Bounds on the magnetization curve of the spin-1/2 Heisenberg antiferromagnet on the pendant-spin fluorite net, J = (1, 1, 1)

Spins 1/2 sit on the infinite fluorite net with one extra site hanging from every site. Its 3D cell has six sites (A, B1, B2, C, D1, D2), and B1(−1,0,0) is B1 shifted by (−1,0,0) cells. Each cell's eleven bonds form three symmetry classes:
class 1, J₁ = 1: A–B1, A–B1(−1,0,0), A–B1(0,−1,0), A–B1(0,0,1), A–B2, A–B2(1,0,0), A–B2(0,1,0), A–B2(0,0,−1) (making a connected net)
class 2, J₂ = 1: A–C (to the pendant sites, making dimers)
class 3, J₃ = 1: B1–D2, B2–D1 (to the pendant sites, making dimers)
H = Σ J Sᵢ·Sⱼ − h Σ Sᶻᵢ counts each bond once, with ħ = 1. Bound the ground-state energy per site e at every h ≥ 0, and the field h* at which all spins become polarized.

Decimal bounds and ranges are rounded outwards (lower ends down, upper ends up). Gaps and the trial energy's size come from the rounded bounds.

Let c₁, c₂, c₃ be the mean of ⟨S·S⟩ over each class, and m that of ⟨Sᶻ⟩, which by site letter is m = (1/6)m(A) + (1/3)m(B) + (1/6)m(C) + (1/3)m(D). Then e = (4/3)c₁ + (1/6)c₂ + (1/3)c₃ − hm. A piece with total spin T has Tᶻ ≤ T, so any rising line under its levels, plotted against T, is an operator inequality in Tᶻ. Averaged over the piece's symmetry copies, it holds for these means in any state. S₁, S₂, … are a piece's spins as listed, and a sum of spins shares its letter with its quantum number.

The bond A–B1 has levels −3/4, 1/4 at T = 0, 1, so c₁ ≥ max[−3/4, m(A) + m(B) − 3/4].
The bond A–C likewise gives c₂ ≥ max[−3/4, m(A) + m(C) − 3/4].
The bond B1–D2 likewise gives c₃ ≥ max[−3/4, m(B) + m(D) − 3/4].
(a) On the eight-arm star {A, B1, B2, B1(−1,0,0), B1(0,−1,0), B1(0,0,1), B2(1,0,0), B2(0,1,0), B2(0,0,−1)}, K = S₂+…+S₉ and T = S₁+K give S₁·K = (1/2)T(T+1) − (1/2)K(K+1) − 3/8. Its lowest level for each T is −1, −3/2, −2, −5/2, 2 at T = 1/2, 3/2, 5/2, 7/2, 9/2, and Tᶻ averages to m(A) + 8m(B). So
  8c₁ ≥ max[−5/2, (9/2)m(A) + 36m(B) − 73/4].
(b) On the four-arm star {A, B1, B2, C, B1(−1,0,0)}, K = S₂+S₃+S₄+S₅ and T = S₁+K give S₁·K = (1/2)T(T+1) − (1/2)K(K+1) − 3/8. Its lowest level for each T is −1, −3/2, 1 at T = 1/2, 3/2, 5/2, and Tᶻ averages to m(A) + 3m(B) + m(C). So
  3c₁ + c₂ ≥ max[−3/2, (5/2)m(A) + (15/2)m(B) + (5/2)m(C) − 21/4].

Minimizing e under these, with c₁ ≤ 1/4, c₂ ≤ 1/4, c₃ ≤ 1/4, |m(A)| ≤ 1/2, |m(B)| ≤ 1/2, |m(C)| ≤ 1/2 and |m(D)| ≤ 1/2, gives a broken line:
h | optimal c₁, c₂, c₃ | optimal m(A), m(B), m(C), m(D) | e ≥
0 to 1 | −5/16, −9/16, −3/4 | 1/2, −1/16, −5/16, 1/16 | −73/96 − (1/32)h
1 to 7 | −5/16, −11/64, 7/64 | 5/64, 23/64, 1/2, 1/2 | −157/384 − (49/128)h
7 to 149/20 | −5/16, 7/32, 3/16 | 0, 7/16, 1/2, 1/2 | −61/192 − (19/48)h
above 149/20 | 1/4, 1/4, 1/4 | 1/2, 1/2, 1/2, 1/2 | 11/24 − (1/2)h
As e is concave in h, and its slope is at least −1/2, only the corners need proof, each by a positive combination of the inequalities:
  h = 0: e = (1/3)c₃ + (5/6)c₁ + (1/6)(3c₁ + c₂) ≥ −1/4 − 25/96 − 1/4 = −73/96
  h = 1: e = (1/6)(c₂ − m(A) − m(C)) + (1/3)(c₃ − m(B) − m(D)) + (4/3)c₁ ≥ −1/8 − 1/4 − 5/12 = −19/24
  h = 7: e = (3/4)(−m(C)) + 2(−m(D)) + (3/4)(c₁ − m(A) − m(B)) + (1/3)(c₃ − m(B) − m(D)) + (1/12)c₁ + (1/12)(6c₁ + 2c₂ − 5m(A) − 15m(B) − 5m(C)) ≥ −3/8 − 1 − 9/16 − 1/4 − 5/192 − 7/8 = −593/192
  h = 149/20: e = (33/40)(−m(C)) + (43/20)(−m(D)) + (57/70)(c₁ − m(A) − m(B)) + (1/3)(c₃ − m(B) − m(D)) + (1/840)(16c₁ − 9m(A) − 72m(B)) + (1/12)(6c₁ + 2c₂ − 5m(A) − 15m(B) − 5m(C)) ≥ −33/80 − 43/40 − 171/280 − 1/4 − 73/1680 − 7/8 = −49/15

Trial states give upper bounds. In the cone state the spins have azimuth 0° at A, 180° at B1, 180° at B2, 180° at C, 0° at D1, 0° at D2 in every cell, and one polar angle θ. So e ≤ −(11/24) sin²θ + (11/24) cos²θ − (1/2)h cos θ, which is least at cos θ = (3/11)h, up to 1.
State 1 has A, D1 and D2 down and the rest up: c₁ = −1/4, c₂ = −1/4, c₃ = −1/4 and m = 0, so e ≤ −11/24.
State 2 has A down and the rest up: c₁ = −1/4, c₂ = −1/4, c₃ = 1/4 and m = 1/3, so e ≤ −7/24 − (1/3)h.
State 3 has all spins up: c₁ = 1/4, c₂ = 1/4, c₃ = 1/4 and m = 1/2, so e ≤ 11/24 − (1/2)h.

The pieces are added one at a time below. Gaps are relative to 0.458, the size of the trial energy at h = 0. The last column is what the inequalities allow once e is at most the trial energy, before that is rounded.
h | e ≥ from bonds | with (a) | with (b) | e ≤ | gap | m over its saturated value
0 | −1.375 | −0.792 | −0.761 | −0.458 (state 1) | 66% | ≤ 0.67
2 | −1.709 | −1.188 | −1.175 | −0.958 (state 2) | 47% | 0.33 to 0.85
4 | −2.375 | −1.980 | −1.941 | −1.625 (state 2) | 69% | 0.55 to 0.96
6 | −3.042 | −2.771 | −2.706 | −2.541 (state 3) | 36% | 0.70 to 1.00

Above h = 149/20 the lower bound equals the polarized state's energy, so h* ≤ 149/20. The cone is lower than that state up to h = 11/3. Small tilts εu, with u = 8, −4, −4, −1, 0, 0 on A, B1, B2, C, D1, D2, do better. As Σ(uᵢ − uⱼ)² is 1152, 81 and 32 by class, they change a cell's energy by ε²/2 times hΣSᵢuᵢ² − ΣJSᵢSⱼ(uᵢ − uⱼ)² = (97/2)h − 1265/4, which is negative for h < 1265/194. So 6.520 ≤ h* ≤ 7.450.